Gap of a frustration-free condensate with 5 modes

N bosons with annihilators a, b, c, d, e have the Hamiltonian H/N, where H = B₁†B₁ + B₂†B₂ + B₃†B₃ + B₄†B₄ + B₅†B₅ + B₆†B₆ + B₇†B₇ + B₈†B₈ and
B₁ = a² − b²
B₂ = ac − bc
B₃ = ad − bd
B₄ = ad − c²
B₅ = ae − be
B₆ = bd − c²
B₇ = be − 2cd
B₈ = ce − 2d²
Bound the least nonzero level Δ as N → ∞.

All bounds are rounded outwards (lower ones down, upper ones up). The percentage width comes from the printed bounds.

H is a sum of positive terms hᵢⱼ, one for each pair of particles. On monomials in the creation operators it acts by differentiation, and is an integer matrix. It conserves n(c) + 2n(d) + 3n(e). Two particles: H = [[2,−2], [−2,2]] on a²,b²; H = [[1,−1], [−1,1]] on ac,bc; H = [[2,−1,−2], [−1,2,−2], [−1,−1,4]] on ad,bd,c²; H = [[1,−1,0], [−1,2,−2], [0,−2,4]] on ae,be,cd; H = [[1,−4], [−2,8]] on ce,d²; and H = 0 on any other pair. So a pair term has norm 9.

Upper bounds. A condensate φ on which every B vanishes has zero energy. Move one boson to an eigenvector of the weighted sum of ∇B∇Bᵀ/|φ|². That state is an eigenstate of H/N up to an error of order 1/√N, so each nonzero eigenvalue x is at least Δ. A search for condensates with low x gave these examples. By amplitudes a:b:c:d:e,
0:0:0:0:1 has [[1,−1,0,0,0], [−1,2,0,0,0], [0,0,1,0,0], [0,0,0,0,0], [0,0,0,0,0]], x²(x − 1)(x² − 3x + 1) = 0, so Δ ≤ (3 − √5)/2 ≤ 0.3820.
1:1:0:0:0 has [[4,−4,0,0,0], [−4,4,0,0,0], [0,0,0,0,0], [0,0,0,2,0], [0,0,0,0,1]]/2, x²(2x − 1)(x − 1)(x − 4) = 0, so Δ ≤ 1/2.
32:32:8:2:1 has [[4169,−4165,−32,64,0], [−4165,4170,−36,48,32], [−32,−36,529,−968,−120], [64,48,−968,2368,−576], [0,32,−120,−576,1088]]/2117, so Δ ≤ 0.5071.
1:1:1:1:2 has [[11,−10,−2,1,0], [−10,15,−6,−3,2], [−2,−6,16,−8,0], [1,−3,−8,22,−6], [0,2,0,−6,2]]/8, x²(256x³ − 2112x² + 5516x − 4429) = 0, so Δ ≤ 1.550.
1:1:2:4:16 has [[296,−280,−16,4,0], [−280,552,−144,−60,16], [−16,−144,352,−232,24], [4,−60,−232,274,−36], [0,16,24,−36,5]]/278, x²(5371238x³ − 28575759x² + 44417311x − 17732000) = 0, so Δ ≤ 0.6134.

Lower bounds. H² sums products of pair terms that coincide (≥ 0), share one particle (T) or are disjoint (R ≥ 0). If T + tR ≥ κH for n particles and some fixed t, averaging over the n-subsets of N particles gives T + tR(n − 3)/(N − 3) ≥ κH(N − 2)/(n − 2). For large N the left side is at most H², so Δ ≥ κ/(n − 2). For n = 3, κ is the least generalized eigenvalue away from the zero mode. On the classes of connected states on which H acts, leaving out repeated spectra:
a³,ab²: H = [[6,−2], [−6,2]], T = [[24,−8], [−24,8]], κ = 4
a²c,abc,b²c: H = [[4,−1,−2], [−2,2,−2], [−2,−1,4]], T = [[10,−2,−6], [−4,4,−4], [−6,−2,10]], (κ − 2)(3κ − 8) = 0, κ = 2
a²d,abd,ac²,b²d,bc²: H = [[6,−1,−2,−2,0], [−2,4,−2,−2,−2], [−2,−1,6,0,−2], [−2,−1,0,6,−2], [0,−1,−2,−2,6]], T = [[24,−4,−12,−14,10], [−8,10,−2,−8,−2], [−12,−1,22,10,−18], [−14,−4,10,24,−12], [10,−1,−18,−12,22]], (κ − 1)(κ − 3)(15κ² − 134κ + 259) = 0, κ = 1
a²e,abe,acd,b²e,bcd,c³: H = [[4,−1,0,−2,0,0], [−2,3,−2,−2,0,0], [0,−2,7,0,−2,−6], [−2,−1,0,6,−2,0], [0,0,−2,−4,7,−6], [0,0,−1,0,−1,12]], T = [[10,−2,0,−10,4,0], [−4,6,−8,−8,6,12], [0,−8,34,12,−18,−72], [−10,−4,6,24,−14,12], [8,6,−18,−28,38,−72], [0,2,−12,4,−12,96]], 64κ⁵ − 1234κ⁴ + 7867κ³ − 18278κ² + 9692κ + 7640 = 0, κ = −0.4105
ace,ad²,bce,bd²,c²d: H = [[3,−4,−2,0,0], [−2,12,0,−2,−2], [−2,0,4,−4,−4], [0,−2,−2,12,−2], [0,−2,−2,−2,12]], T = [[8,−24,−9,16,12], [−12,74,12,−40,−34], [−9,24,16,−20,−32], [8,−40,−10,74,−26], [6,−34,−16,−26,100]], 112κ⁴ − 2304κ³ + 15117κ² − 33580κ + 22023 = 0, κ = 1.163
ade,bde,c²e,cd²: H = [[3,−2,−2,0], [−2,4,−2,−4], [−1,−1,6,−4], [0,−2,−4,16]], T = [[6,−7,−4,12], [−7,14,10,−48], [−2,5,18,−48], [6,−24,−48,168]], 13κ³ − 178κ² + 442κ − 249 = 0, κ = 0.8148
ae²,be²,cde,d³: H = [[2,−2,0,0], [−2,4,−2,0], [0,−4,5,−12], [0,0,−2,24]], T = [[4,−6,2,0], [−6,10,−6,24], [4,−12,28,−240], [0,8,−40,384]], κ³ − 19κ² + 45κ − 8 = 0, κ = 0.1934
ce²,d²e: H = [[2,−4], [−4,8]], T = [[2,−4], [−4,8]], κ = 1
That proves nothing.
For n = 4, t = 1, κ is the least generalized eigenvalue away from the zero mode. On the worst classes of connected states on which H acts:
the 9 states connected to a³e: κ = −0.3351
the 9 states connected to a²e²: κ = 0.2246
ade²,bde²,c²e²,cd²e,d⁴: H = [[4,−3,−2,0,0], [−3,6,−2,−4,0], [−1,−1,8,−4,0], [0,−4,−8,17,−24], [0,0,0,−2,48]], T + R = [[16,−20,−8,16,0], [−20,38,20,−60,96], [−4,10,44,−60,96], [16,−60,−120,264,−1344], [0,8,16,−112,1920]], 11κ⁴ − 644κ³ + 8896κ² − 36320κ + 38144 = 0, κ = 1.619
ae³,be³,cde²,d³e: H = [[3,−3,0,0], [−3,6,−2,0], [0,−6,6,−12], [0,0,−4,24]], T + R = [[12,−18,4,0], [−18,30,−12,24], [12,−36,58,−252], [0,24,−84,408]], κ³ − 23κ² + 98κ − 36 = 0, κ = 0.4052
That proves nothing.

Lower bounds on Δ as n grows. Knabe's version uses only the n-particle gap ε and the pair term's norm, and the other columns are κ/(n − 2):
n | largest matrix | gap ε of H ≥ | Knabe (ε − 9)/(n − 2) | t = 0 | t = 1 | t = 100 | seconds
3 | 6 | 2.712 | none | fails (≈ −0.41) | fails (≈ −0.41) | fails (≈ −0.41) | 0.04
4 | 9 | 3.306 | none | fails (≈ −0.18) | fails (≈ −0.17) | fails (≈ −0.13) | 0.05
5 | 15 | 3.733 | none | fails (≈ −0.073) | fails (≈ −0.058) | fails (≈ −0.021) | 0.06
7 | 29 | 4.43 | none | 0.0426 | 0.0568 | 0.0917 | 0.2
10 | 66 | 5.379 | none | 0.135 | 0.145 | 0.176 | 0.4
15 | 178 | 6.955 | none | 0.217 | 0.225 | 0.249 | 2

So 0.249 ≤ Δ ≤ 0.3820, a width of 35% of the upper bound. A worst state (uncertified) at n = 15, t = 100 has mean composition 45:45:5:<1:5%, against 0:0:0:0:100% for the best condensate above.